CH⁶⁺ at a bond length of 3, 5dπ state: a lower bound for an excited state, by cutting at its nodes

An electron moves around two fixed nuclei on the z axis: A, of charge 6, at z = −1.5, and B, of charge 1, at z = 1.5. Its distances are a from A and b from B. In atomic units, without the constant Coulomb energy between A and B,
  H = −∇²/2 + V, with V = −6/a − 1/b.
Use the prolate spheroidal coordinates λ = (a + b)/3 and μ = (a − b)/3, and let p = λ² − μ², so that λ ≥ 1, −1 ≤ μ ≤ 1 and V = 10μ/(3p) − 14λ/(3p). The eigenfunctions with angular momentum 1 about the axis can be taken to be (x + iy) times a function of λ times a function of μ. E is the energy of the one with two nodes in λ and one node in μ, named here by its united-atom limit. Numerically, E ≈ −0.909049 (computed). The task is to prove E ≥ −0.91 without a basis set.

With the factor x + iy taken out, 4.5p(H + 0.91) acts as the sum of
  L = −(λ² − 1)∂²/∂λ² − 4λ∂/∂λ + 4.095λ² − 21λ and
  M = −(1 − μ²)∂²/∂μ² + 4μ∂/∂μ + 15μ − 4.095μ².
Let F be L's eigenvalue with two nodes, and G be M's with one node. If −0.91 is replaced by a higher energy, F + G falls, because p > 0, and it vanishes at E. So the claim is that F + G ≥ 0. Numerically F ≈ −1.6860 and G ≈ 1.7154, so the two lower bounds can afford to lose 0.0294 between them.

To bound an eigenvalue with n nodes, cut the range at any n points. Vanishing there is n conditions, so by the min–max principle the eigenvalue is at least the lowest of the pieces' own lowest eigenvalues, for functions that vanish at the cuts. Nothing is lost if the cuts are at the true nodes. By Barta's inequality, a piece's lowest eigenvalue is at least the infimum of w = Lφ/φ, or Mφ/φ, for any smooth φ that is positive inside it. Take φ to be exp(−S) times a factor that vanishes at the cuts, with separate coefficients in S on each piece. Each round works on one variable, and first tries moving its cuts, if any are free to move. If there are none, or that wins back too little of the loss, it adds a term instead. The terms to try are drawn at random from a short list, with some constants sized from the computed mean of λ on its outermost piece. They are judged by the total over the pieces, since moving the cuts can share out a gain. Optimized values are only computed. The losses come from the printed numbers, as does the final percentage, which is rounded up.

A hydrogen-like 5d orbital with this energy has its radial nodes at r ≈ 1.61 and 3.57. At that distance from the axis in the midplane, λ = √(1 + 4r²/9), so first cut at λ = 1.5 and 2.6.
On 1 ≤ λ ≤ 1.5, with φ = (1.5 − λ) exp(−αλ),
  w = −α²(λ² − 1) + (4α − 21)λ + 4.095λ² − 2α(λ² − 1)/(1.5 − λ) + 4λ/(1.5 − λ).
The best choice is α ≈ 2.08, for which inf w ≈ −1.3.
On 1.5 ≤ λ ≤ 2.6, with φ = (2.6 − λ)(λ − 1.5) exp(−αλ),
  w = −α²(λ² − 1) + (4α − 21)λ + 4.095λ² − (2 + 16.4λ − 10λ²)/((2.6 − λ)(λ − 1.5)) + 2α(4.1 − 2λ)(λ² − 1)/((2.6 − λ)(λ − 1.5)).
The best choice is α ≈ 1.68, for which inf w ≈ 0.05.
On λ ≥ 2.6, with φ = (λ − 2.6) exp(−αλ),
  w = −α²(λ² − 1) + (4α − 21)λ + 4.095λ² + 2α(λ² − 1)/(λ − 2.6) − 4λ/(λ − 2.6).
The best choice is α ≈ 1.39, for which inf w ≈ −7.0.

First cut μ at the node of the united atom's spherical harmonic, μ = 0.
On −1 ≤ μ ≤ 0, with φ = −μ exp(−αμ),
  w = 2α(1 − μ²)/μ + 4 − α²(1 − μ²) + (15 − 4α)μ − 4.095μ².
The best choice is α ≈ 0.000, for which inf w ≈ −15.1.
On 0 ≤ μ ≤ 1, with φ = μ exp(−αμ),
  w = 2α(1 − μ²)/μ + 4 − α²(1 − μ²) + (15 − 4α)μ − 4.095μ².
The best choice is α ≈ 0.802, for which inf w ≈ 10.8.

Round 1. The bounds lose 5.3 on F and 17 on G, so work on G. The lowest piece is −1 ≤ μ ≤ 0. A piece's level rises as it shrinks, so adjust the cut numerically, towards equal bounds. Rounded, the new cut is at μ = −0.6554, and inf w on the pieces is 1.571 and 1.570.

Round 2. The bounds lose 5.3 on F and 0.15 on G, so work on F. The lowest piece is λ ≥ 2.6. A piece's level rises as it shrinks, so adjust the cuts numerically, towards equal bounds. Rounded, the new cuts are at λ = 1.56 and 2.84, and inf w on the pieces is −3.13, −3.12 and −3.10.

Round 3. The bounds lose 1.4 on F and 0.15 on G, so work on F. An attempt to move the cuts gains little. The piece whose bound is furthest below its own computed level is λ ≥ 2.84, where the best S is about 1.36λ, for which w is 118.2, 1.9, −2.7, 22.4 and 144.4 at λ = 2.9, 3.4, 4.3, 6.7 and 11.2. Try another term in S:
  term | inf w on each piece
  λ³ | −2.79, −2.82, −3.10
  1/(5 + λ) | −2.78, −2.71, −0.95
  ln(5 + λ) | −2.78, −2.73, −1.97
  1/(1 + λ) | −2.82, −2.62, 0.25
  λ² | −2.77, −2.76, −3.10
On the unbounded piece, λ² or λ³ would send w to −∞, so neither is ever used there, and the last entry in such a row is just the old bound.
Keep 1/(1 + λ), which has the highest total, so that S = αλ + β/(1 + λ).

Round 4. The bounds lose 1.1 on F and 0.15 on G, so work on F. The lowest piece is 1 ≤ λ ≤ 1.56. A piece's level rises as it shrinks, so adjust the cuts numerically, towards equal bounds. Rounded, the new cuts are at λ = 1.5242 and 2.7357, and inf w on the pieces is −1.798, −1.795 and −1.797.

Round 5. The bounds lose 0.11 on F and 0.15 on G, so work on G. An attempt to move the cut gains little. The piece whose bound is furthest below its own computed level is −0.6554 ≤ μ ≤ 1, where the best S is about 2.36μ, for which w is 2.83, 1.57, 1.83, 2.37 and 3.52 at μ = −0.6, −0.2, 0.2, 0.5 and 0.9. Try another term in S:
  term | inf w on each piece
  μ³ | 1.589, 1.612
  ln(2 + μ) | 1.588, 1.671
  μ⁴ | 1.588, 1.586
Keep ln(2 + μ), which has the highest total, so that S = αμ + β ln(2 + μ).

Round 6. The bounds lose 0.11 on F and 0.13 on G, so work on G. The lowest piece is −1 ≤ μ ≤ −0.6554. A piece's level rises as it shrinks, so adjust the cut numerically, towards equal bounds. Rounded, the new cut is at μ = −0.6565, and inf w on the pieces is 1.648 and 1.645.

Round 7. The bounds lose 0.11 on F and 0.070 on G, so work on F. An attempt to move the cuts gains little. The piece whose bound is furthest below its own computed level is λ ≥ 2.7357, where the best S is about 1.889λ + 13/(1 + λ), for which w is 17.10, −1.55, −1.70, −1.79 and 4.41 at λ = 2.8, 3.3, 4.2, 6.5 and 11.1. Try another term in S:
  term | inf w on each piece
  ln(5 + λ) | −1.743, −1.753, −1.675
  ln(λ) | −1.749, −1.780, −1.676
  λ² | −1.742, −1.756, −1.797
Keep ln(5 + λ), which has the highest total, so that S = αλ + β/(1 + λ) + γ ln(5 + λ).

Round 8. The bounds lose 0.067 on F and 0.070 on G, so work on G. An attempt to move the cut gains little. The piece whose bound is furthest below its own computed level is −0.6565 ≤ μ ≤ 1, where the best S is about 2.5755μ − 0.36 ln(2 + μ), for which w is 1.812, 1.665, 1.734, 2.105 and 3.136 at μ = −0.6, −0.2, 0.2, 0.5 and 0.9. Try another term in S:
  term | inf w on each piece
  μ⁴ | 1.651, 1.692
  μ³ | 1.651, 1.732
  μ⁶ | 1.651, 1.679
  1/(2 − μ) | 1.651, 1.717
  1/(2 + μ) | 1.651, 1.711
Keep μ³, which has the highest total, so that S = αμ + β ln(2 + μ) + γμ³.

Round 9. The bounds lose 0.067 on F and 0.064 on G, so work on F. The lowest piece is 1.5242 ≤ λ ≤ 2.7357. A piece's level rises as it shrinks, so adjust the cuts numerically, towards equal bounds. Rounded, the new cuts are at λ = 1.5235 and 2.7333, and inf w on the pieces is −1.722, −1.726 and −1.722.

Round 10. The bounds lose 0.040 on F and 0.064 on G, so work on G. The lowest piece is −1 ≤ μ ≤ −0.6565. A piece's level rises as it shrinks, so adjust the cut numerically, towards equal bounds. Rounded, the new cut is at μ = −0.65756, and inf w on the pieces is 1.7093 and 1.7090.

Round 11. The bounds lose 0.040 on F and 0.0064 on G, so work on F. An attempt to move the cuts gains little. The piece whose bound is furthest below its own computed level is λ ≥ 2.7333, where the best S is about 1.48585λ + 17.46/(1 + λ) + 5.2 ln(5 + λ), for which w is 7.119, −1.706, −1.675, 0.093 and 41.602 at λ = 2.8, 3.3, 4.2, 6.5 and 11.1. Try another term in S:
  term | inf w on each piece
  λ³ | −1.718, −1.723, −1.722
  1/λ | −1.719, −1.724, −1.657
  λ² | −1.718, −1.723, −1.722
  ln(λ) | −1.719, −1.724, −1.658
Keep 1/λ, which has the highest total, so that S = αλ + β/(1 + λ) + γ ln(5 + λ) + δ/λ.

Round 12. The bounds lose 0.038 on F and 0.0064 on G, so work on F. The lowest piece is 1.5235 ≤ λ ≤ 2.7333. A piece's level rises as it shrinks, so adjust the cuts numerically, towards equal bounds. Rounded, the new cuts are at λ = 1.5229 and 2.7311, and inf w on the pieces is −1.7005, −1.6966 and −1.7004.

The bounds are now about −1.7005 and 1.7090, whose sum is safely positive. So it is enough to prove F ≥ −1.705 and G ≥ 1.705. On each piece, try subsets of the terms, and keep the fewest that leave room for rounding. Round their coefficients one at a time, optimizing the rest again. With these rounded coefficients, each piece's inequality is one for a polynomial on an interval, and is proved by Bernstein subdivision:
  1 ≤ λ ≤ 1.5229: φ = (1.5229 − λ) exp(−S) with S = 12.618λ − 10.15/(1 + λ) − 76 ln(5 + λ) + 0.6/λ gives w ≥ −1.705
  1.5229 ≤ λ ≤ 2.7311: φ = (2.7311 − λ)(λ − 1.5229) exp(−S) with S = 2.14λ + 1.46/(1 + λ) − 2.8 ln(5 + λ) gives w ≥ −1.705
  λ ≥ 2.7311: φ = (λ − 2.7311) exp(−S) with S = 2.0235λ − 6.5/(1 + λ) − 3.2 ln(5 + λ) + 9/λ gives w ≥ −1.705
  −1 ≤ μ ≤ −0.65756: φ = (−0.65756 − μ) exp(−S) with S = 2.121μ + 0.4 ln(2 + μ) − 0.08μ³ gives w ≥ 1.705
  −0.65756 ≤ μ ≤ 1: φ = (0.65756 + μ) exp(−S) with S = 2.862μ − 0.87 ln(2 + μ) + 0.08μ³ gives w ≥ 1.705
Hence F + G ≥ 0, and E ≥ −0.91, which is within 0.11% of the computed E.